Young-diagram inequalities for the SU(3) triangular tube

For each n ∈ ℤ, the sites aₙ, bₙ and cₙ have three states (colours), P swaps two sites, and

H = Σₙ [P(aₙ, aₙ₊₁) + P(bₙ, bₙ₊₁) + P(cₙ, cₙ₊₁) + P(aₙ, bₙ) + P(bₙ, cₙ) + P(aₙ, cₙ)].

Bound the ground-state energy per cell, e, in exact rationals.

Bounds and percentage ranges are rounded outwards (lower ends down, upper ends up). The gap and percentages come from the printed bounds.

Averaged over n, let x = ⟨P(aₙ, aₙ₊₁) + P(bₙ, bₙ₊₁) + P(cₙ, cₙ₊₁)⟩/3 and y = ⟨P(aₙ, bₙ) + P(aₙ, cₙ) + P(bₙ, cₙ)⟩/3, so that e = 3x + 3y. A block here is two groups of sites, with one coupling inside each and one between them. The sum P(A) of all swaps in a group equals Σ(column − row) over the boxes of its Young diagram, which has at most three rows and is written by row lengths. The swaps across are P(A; B) = P(A ∪ B) − P(A) − P(B), and α⊗β → γ gives the diagrams of A, B and A ∪ B. A block's lowest level, averaged over its images under the lattice's symmetries, is a linear inequality on the means, and a linear program combines these.

Single bonds give x ≥ −1 and y ≥ −1, so e ≥ −3 − 3 = −6. Such blocks of three gain nothing in x and y alone.

Blocks of four sites:
- P(a₁, b₂; b₁, a₂) is least for [11]⊗[2] → [211], at −2 + 1 − 1 = −2, tied with [2]⊗[11] → [211] and [2]⊗[2] → [22], so x + y ≥ −1 (the last optimum had −2).
Then e = 3(x + y) ≥ −3. An optimal point is x = −1, y = 0. Such blocks of five or six gain nothing in x and y alone.

All two-group blocks of up to six among seven consecutive sites (ordered a₁, b₁, c₁, a₂, …), with 5 unknowns, stay at −3.

From above, take products of antisymmetrized blocks. A swap is −1 inside one, and between blocks its mean is the chance of equal colours. Periods of 1, 2, 3 and 4 cells were searched.
- Single sites, repeated every two cells: give colour 1 to a₁, c₂, colour 2 to b₁, a₂ and colour 3 to c₁, b₂. Then x = 0 and y = 0, so e ≤ 0.
- Pairs, repeated every two cells: antisymmetrize b₁c₁ in colours {1, 2} and a₂b₂ in colours {1, 2}; give colour 3 to a₁, c₂. Then x = (4×0 + 2×1/2)/6 = 1/6 and y = (4×0 − 2×1)/6 = −1/3, so e ≤ −1/2 = −0.5.
- Up to three sites, repeated every cell: antisymmetrize a₁b₁c₁ in a singlet. Then x = 1/3 and y = −1, so e ≤ −2.

Numerically, weighted clusters of 9 sites certify e ≥ −2.676 (1 s for the best cluster tried), and a matrix-product state of bond dimension 32 certifies e ≤ −2.584 (8 s). The gap between the rational bounds −3 and −2 is 1.00, about 22% of the best upper bound's depth below the infinite-temperature energy of 2. By the numerical bounds, the rational lower bound's own error is 32 to 42% of that gap.

The matrix-product state has x = −0.016 and y = −0.845 (uncertified).

With coupling J on the y bonds, e = 3x + 3Jy. The inequalities above give:

J | optimal x, y | e ≥
0 to 1 | −1, 0 | −3
1 to 4 | 0, −1 | −3J